The ground-state spin of Cr₆Fe₂ as a singly bridged double cubane

Sites 1, 2, 3, 6, 7, 8 are Cr³⁺ (s = 3/2); sites 4, 5 are Fe³⁺ (s = 5/2). H = Σ J Sᵢ·Sⱼ over 13 bonds (model values, cm⁻¹):
J = 40 on 4–5
J = 16 on 1–2, 1–3, 2–3, 6–7, 6–8, 7–8
J = 10 on 1–4, 2–4, 3–4, 5–6, 5–7, 5–8
Without diagonalizing, which total spin from 0 to 14 has the least energy E(S)? M is the total Sᶻ.

Bounds are rounded outwards (lower ones down, upper ones up). Differences and the percentage come from the printed bounds.

Lieb–Mattis fails on the loop 1–2–3–1, with its 3 antiferromagnetic bonds. A best collinear state turns 2, 3, 5, 6 down and frustrates 1–4, 2–3, 5–6, 7–8, for an energy −691 + 2×147 = −397 and |M| = 0.

S(A) sums the spins on the sites A, and a ⊗ b → c gives the sizes of two spins and of their sum. In a coupled state Sᵢ acts as gᵢS(A) (projection theorem), with g = 1 at first. Joining A to B adds the energy K times the product S(A)·S(B), where K = Σ J gᵢgⱼ over the bonds between them:
  S₇ with S₈, 3/2 ⊗ 3/2 → 1: product (2 − 3.75 − 3.75)/2 = −2.75, K = 16, energy −44; g scales by 1/2 and 1/2.
  S₆ with S(7,8), 3/2 ⊗ 1 → 1/2: product (0.75 − 3.75 − 2)/2 = −2.5, K = 2×16×(1/2) = 16, energy −40; g scales by (3.75 − 2.5)/0.75 = 5/3 and −2/3.
  S₁ with S₃, 3/2 ⊗ 3/2 → 1: product (2 − 3.75 − 3.75)/2 = −2.75, K = 16, energy −44; g scales by 1/2 and 1/2.
  S(1,3) with S₂, 1 ⊗ 3/2 → 1/2: product (0.75 − 2 − 3.75)/2 = −2.5, K = 2×16×(1/2) = 16, energy −40; g scales by (2 − 2.5)/0.75 = −2/3 and 5/3.
  S(1,2,3) with S₅, 1/2 ⊗ 5/2 → 3: product (12 − 0.75 − 8.75)/2 = 1.25, K = 0, energy 0; g scales by (0.75 + 1.25)/12 = 1/6 and 5/6.
  S₄ with S(6,7,8), 5/2 ⊗ 1/2 → 3: product (12 − 8.75 − 0.75)/2 = 1.25, K = 0, energy 0; g scales by (8.75 + 1.25)/12 = 5/6 and 1/6.
  S(1,2,3,5) with S(4,6,7,8), 3 ⊗ 3 → 0: product (0 − 12 − 12)/2 = −12, K = 4×10×(−1/18)×(5/6) + 2×10×(5/18)×(5/6) + 40×(5/6)×(5/6) = 275/9, energy −1100/3.
So min E ≤ −2×44 − 2×40 − 1100/3 = −1604/3, with S = 0. A matrix-product state certifies E(0) ≤ −536.16. Any sector with a lower bound above that is out.

Split H − 35M into solvable pieces, whose minima add up to a lower bound. M′ is a piece's own M:
  40 S₄·S₅ − 15M′ is least at 5/2 ⊗ 5/2 → 0: 40×(−8.75) − 15×0 = −350
  3 S(1,2,3)² − 15M′ is least at spin 3/2: 3×3.75 − 15×(3/2) = −11.25; likewise S(6,7,8)²
  5 S(1,2,3,4)² − 20M′ is least at spin 1: 5×2 − 20×1 = −10; likewise S(5,6,7,8)²
Bonds in several pieces get their full J: 10 + 6 = 16 on 1–2 (and bonds equivalent by symmetry). The pieces' fields total 20 + 15 = 35 on every site. Subtract the squares' s(s+1) terms, 267.5. The sum is −350 − 2×11.25 − 2×10 − 267.5 = −660, so at M = S, E(S) ≥ −660 + 35S. That reaches −536.16 at S ≈ 3.54, and excludes S ≥ 4.

A moment bound minimizes ⟨H⟩ requiring only ⟨O†O⟩ ≥ 0 for spin polynomials O of a given degree (at degree 3, scalars and vectors on connected sites), and that S² acts as S(S+1) in the moments used. Optimality adds two facts about a sector's lowest state: ⟨[H, Sᵢ·Sⱼ×Sₖ]⟩ = 0, and ⟨[O, [H, O]]⟩ ≥ 0 for O = Σ c Sᵢ·Sⱼ. Certified bounds on E(S) (costs are for S = 0), with a dash where one wasn't run:
S | multiplets | degree 1 (5 moments, <0.1 s) ≥ | degree 2 (37, <0.1 s) ≥ | + optimality (37, <0.1 s) ≥ | + degree 3 (111, 0.4 s) ≥ | trial ≤
0 | 524 | −584.69 | −537.81 | −537.79 | −537.26 | −536.16
1 | 1475 | −576.91 | −529.92 | −529.91 | −529.09 | −528.81
2 | 2165 | −561.35 | −514.12 | – | – | –
3 | 2500 | −538.01 | −490.24 | – | – | –
The spins not listed are already excluded.

Degree 1 removes none; degree 2 removes S = 1, 2 and 3. E(0) is enclosed to 1.1 cm⁻¹ (0.21% of 536.16). So the ground state has S = 0, as the collinear state suggests. The lowest level of another spin lies between −529.09 + 536.16 = 7.07 and −528.81 + 537.26 = 8.45 cm⁻¹ higher.

Uncertified, symmetrized ⟨Sᵢ·Sⱼ⟩ at S = 0 in the last relaxation (trial state in brackets), for one bond of each symmetry class: −1.64 (−1.75) on 1–2, −0.75 (−0.49) on 1–4, −8.37 (−8.48) on 4–5.